Contact forces on a line: energy bounds for AAAAABB with masses 1 : 1

Particles on a continuous line, at zero total momentum, have H = Σpᵢ²/2mᵢ − Σgᵢⱼ δ(xᵢ − xⱼ), with ħ = 1, masses m_A = 1 and m_B = 1, and couplings g_AA = 3, g_AB = 1 and g_BB = −1. Like particles are bosons. Bound the bottom E of the spectrum of AAAAABB, and test its stability.

Bounds given as decimals are rounded outwards (lower ones down, upper ones up), and decimal values of ε down. Percentages come from the printed numbers.

Pairs. If the kinetic energy is shared out as Σaᵢⱼpᵢⱼ², with pᵢⱼ conjugate to xᵢ − xⱼ, each attractive pair contributes at least −g²/4a. With μ the reduced mass, the naive a = 1/(12μ) drops the pairs' overall motion, and Hall and Post's a = (mᵢ + mⱼ)/(2μΣm) does not. Their optimized version also mixes spectators' momenta into each pᵢⱼ (particles are numbered alphabetically). Percentages are gaps to the best upper bound, relative to its size.
The attractive pairs AA and AB get a = (1/6, 1/6) and E ≥ 10 × (−27/2) + 10 × (−3/2) = −150 (170%), or a = (2/7, 2/7) and E ≥ 10 × (−63/8) + 10 × (−7/8) = −175/2 (57%). With p₁₂ = (p₁ − p₂)/2 and p₁₆ = (p₁ − p₆)/2 + (13/50)(p₂ + p₃ + p₄ + p₅) + (6/25)p₇, the shares can be a = (0.38318, 0.18243), rounded down, and E ≥ −72.43 (30%).

Orderings. Cut space into the orderings of the particles, and split each contact's g into shares y and y′ for the two orderings that meet there. In one ordering, give the particles numbers u that step up by y from left to right. Completing the squares |∂ᵢΨ + 2mᵢuᵢΨ|², with Σmu shifted to 0, absorbs those shares and leaves the energy ε = −2[Σmu² − (Σmu)²/Σm], so E ≥ min ε. One choice is y = g/2. Another is Barta's, 2mᵢuᵢ = −∂ᵢ ln ψ for ψ = exp(−Σκᵢⱼ|xᵢ − xⱼ|) with κ = μg, and then ε is ψ's local energy. Mirror images are counted together.
Here κ = 3/2 (AA), 1/2 (AB) and −1/2 (BB).
ordering | ε for y = g/2 | 2mu from ψ | its ε
AAAAABB | −528/7 | −7, −4, −1, 2, 5, 3, 2 | −54
AAAABAB | −418/7 | −7, −4, −1, 2, 2, 6, 2 | −57
AAAABBA | −320/7 | −7, −4, −1, 2, 2, 1, 7 | −62
AAABAAB | −376/7 | −7, −4, −1, 1, 3, 6, 2 | −58
AAABABA | −262/7 | −7, −4, −1, 1, 3, 1, 7 | −63
AAABBAA | −216/7 | −7, −4, −1, 1, 0, 4, 7 | −66
AABAAAB | −402/7 | −7, −4, 0, 0, 3, 6, 2 | −57
AABAABA | −272/7 | −7, −4, 0, 0, 3, 1, 7 | −62
AABABAA | −30 | −7, −4, 0, 0, 0, 4, 7 | −65
ABAAAAB | −496/7 | −7, −1, −3, 0, 3, 6, 2 | −54
ABAAABA | −50 | −7, −1, −3, 0, 3, 1, 7 | −59
BAAAAAB | −94 | −2, −6, −3, 0, 3, 6, 2 | −49
Halving is limited by BAAAAAB, where u = (0, 1/2, 2, 7/2, 5, 13/2, 7) and E ≥ −2[531/4 − (49/2)²/7] = −94 (69%). Barta's choice is limited by AAABBAA, and gives E ≥ −66 (19%).

Best shares. Maximizing min ε, with y + y′ ≥ g at each contact, is a convex problem, whose solution is rounded here. The last column compares its multipliers with the orderings' probabilities in the best one-term trial state, each rounded so that they add up to 1.
ordering | y | ε | probability
AAAAABB | 1.5, 1.5, 1.5, 1.5, −0.833, −0.5 | −55.75 | 0.174 / 0.165
AAAABAB | 1.5, 1.5, 1.5, −0.061, 1.833, −1.425 | −55.76 | 0.116 / 0.110
AAAABBA | 1.5, 1.5, 1.5, 0.066, −0.5, 2.425 | −55.77 | 0.051 / 0.045
AAABAAB | 1.5, 1.5, 0.735, 1.061, 1.5, −1.437 | −55.78 | 0.104 / 0.100
AAABABA | 1.5, 1.5, 0.836, 0.934, −0.652, 2.437 | −55.74 | 0.046 / 0.040
AAABBAA | 1.5, 1.5, 0.869, −0.5, 1.652, 1.5 | −55.77 | 0.037 / 0.032
AABAAAB | 1.5, 1.541, 0.265, 1.5, 1.5, −1.442 | −55.75 | 0.108 / 0.109
AABAABA | 1.5, 1.628, 0.164, 1.5, −0.648, 2.442 | −55.76 | 0.049 / 0.044
AABABAA | 1.5, 1.648, 0.131, 0.131, 1.648, 1.5 | −55.74 | 0.019 / 0.017
ABAAAAB | 2.36, −0.541, 1.5, 1.5, 1.5, −1.434 | −55.76 | 0.131 / 0.139
ABAAABA | 2.434, −0.628, 1.5, 1.5, −0.628, 2.434 | −55.77 | 0.030 / 0.028
BAAAAAB | −1.36, 1.5, 1.5, 1.5, 1.5, −1.36 | −55.76 | 0.135 / 0.171
So E ≥ −55.78, and with six decimals in y, E ≥ −55.76 (0.31%, 0.1 s).

Upper bounds. The state exp(−Σ c × gap between neighbours) is continuous if each rate c depends only on the two groups that the gap separates, and an ordering then has weight Π1/c, as does its mirror image.
Barta's ψ has c = 7 (A|AAAABB), 2 (B|AAAAAB), 11 (AA|AAABB), 8 (AB|AAAAB), 5 (BB|AAAAA), 12 (AAA|AABB), 11 (AAB|AAAB) and 10 (ABB|AAAA), and the weighted mean of its ε gives E ≤ −54.93. Rates (6.9, 2.8, 11, 8.6, 5.7, 12, 11, 10) give −55.32, and a sum of six such terms gives −55.59 (7.7 s).

Result. The same method bounds the fragments, whose energies are the break-up thresholds. For the whole cluster, −55.76 ≤ E ≤ −55.59. The thresholds obey E(AAAAAB) ≥ −50.96, E(AAAAA) + E(BB) ≥ −45.00, E(AAAABB) ≥ −29.27 and E(AAAAB) + E(AB) ≥ −26.58, and the rest are no lower than the last, so AAAAABB is stable by at least 4.6.